Pair binding on a seven-site cluster with 10 bonds in the repulsive Hubbard model, over a range of U

The seven sites have one orbital each, and the 10 bonds are 1–2–3–4–5–6, 1–4, 1–5, 2–5, 3–5 and 5–7. The Hamiltonian is H = −t Σ hᵢⱼ + U Σ nᵢ↑nᵢ↓, where hᵢⱼ = Σσ (c†ᵢσ cⱼσ + h.c.) hops along a bond. Here t = 1, so energies are in units of t.

E(N) is the lowest energy of this finite model with N electrons, and Δ = E(6) + E(4) − 2E(5) is negative when a pair binds. What is its sign throughout 3 ≤ U ≤ 12?

Lower bounds are rounded down, intervals where Δ's sign is proved are rounded inwards, and those that contain a change of sign outwards. Percentages come from the printed intervals.

The one-electron levels are −3.414, −0.586, 0 (three times) and 2 (twice), so five free electrons leave an open shell, with one in the three orbitals at 0. Values on a grid prove nothing in between, but each E is a minimum of functions linear in U, and so is concave. It therefore lies above the chord through any two lower bounds, between their points, and below the straight line ⟨H(U)⟩ of any one trial state, whose slope is that state's number of doubly occupied sites. The lower bounds below come from verified Cholesky factorizations (the numbers of multiplets are 441 for N = 4, 735 for N = 5 and 1225 for N = 6; 1.7 s in all), and the lines from the lowest state at each point, rounded upwards.

U | E(4) ≥ | line above E(4) | E(5) ≥ | line above E(5) | E(6) ≥ | line above E(6)
3 | −6.9257 | −7.5463 + 0.2069U | −6.4611 | −7.3969 + 0.312U | −6.0336 | −7.2712 + 0.4126U
4 | −6.7431 | −7.388 + 0.1613U | −6.1847 | −7.1638 + 0.2448U | −5.6644 | −6.9866 + 0.3306U
5 | −6.5986 | −7.2464 + 0.1296U | −5.9653 | −6.9483 + 0.1967U | −5.3652 | −6.7179 + 0.2706U
6 | −6.4811 | −7.1202 + 0.1066U | −5.7874 | −6.7521 + 0.1609U | −5.1185 | −6.4674 + 0.2249U
7 | −6.3837 | −7.0075 + 0.0892U | −5.6409 | −6.5753 + 0.1336U | −4.9123 | −6.2363 + 0.1892U
7.5 | −6.3410 | −6.9557 + 0.082U | −5.5770 | −6.4938 + 0.1223U | −4.8215 | −6.1282 + 0.1743U
8 | −6.3016 | −6.9066 + 0.0757U | −5.5184 | −6.4167 + 0.1123U | −4.7378 | −6.0248 + 0.1609U
9 | −6.2315 | −6.8162 + 0.065U | −5.4148 | −6.2747 + 0.0956U | −4.5886 | −5.8321 + 0.1382U
10 | −6.1709 | −6.7348 + 0.0564U | −5.3262 | −6.1477 + 0.0822U | −4.4600 | −5.6568 + 0.1197U
12 | −6.0717 | −6.5949 + 0.0437U | −5.1829 | −5.9315 + 0.0624U | −4.2501 | −5.3531 + 0.092U

The lines above E(5) from U = 10 and 12 meet at U ≈ 10.9192, at a height of −5.2501. The rival chord, under the mean of E(4) and E(6), is at −5.2444 there and clears both ends too, so Δ > 0 on that whole interval. Between U = 4 and 3, the chord under E(5) minus the line −7.1873 + 0.24595U above the mean of E(4) and E(6) goes from 0.0188 to −0.01165, which gives Δ < 0 from 4 down to 3.383. Between U = 9 and 8, the chord under the mean of E(4) and E(6) minus the line −6.2747 + 0.0956U above E(5) goes from 0.00425 to −0.0098, which gives Δ > 0 from 9 down to 8.70. The points were chosen one at a time, each near the middle of a stretch that was still open, skipping any where Δ is numerically near 0 at both ends. Using every interval's chords and the lines from its two ends, they decide this much:

point added | proved | share of the range left open
3 and 12 | Δ < 0 on (3, 3.1); Δ > 0 on (11.75, 12) | 96%
8 | Δ < 0 on (3, 3.15) and (7.99, 8.02); Δ > 0 on (11.21, 12) | 89%
6 | Δ < 0 on (3, 3.21), (5.8, 6.38) and (7.95, 8.02); Δ > 0 on (11.21, 12) | 82%
10 | Δ < 0 on (3, 3.21), (5.8, 6.38) and (7.95, 8.04); Δ > 0 on (9.49, 12) | 62%
4 | Δ < 0 on (3, 4.39), (5.64, 6.38) and (7.95, 8.04); Δ > 0 on (9.49, 12) | 47%
7 | Δ < 0 on (3, 4.39), (5.64, 7.39) and (7.79, 8.04); Δ > 0 on (9.49, 12) | 34%
9 | Δ < 0 on (3, 4.39), (5.64, 7.39) and (7.79, 8.06); Δ > 0 on (8.7, 12) | 25%
5 | Δ < 0 on (3, 7.39) and (7.79, 8.06); Δ > 0 on (8.7, 12) | 12%
7.5 | Δ < 0 on (3, 8.06); Δ > 0 on (8.7, 12) | 7.1%

Δ changes sign somewhere in 8.06 ≤ U ≤ 8.70. Repulsion alone thus binds a pair here: at U = 4, two copies of the cluster gain at least 0.0376 (in units of t) by holding 4 and 6 electrons instead of 5 each.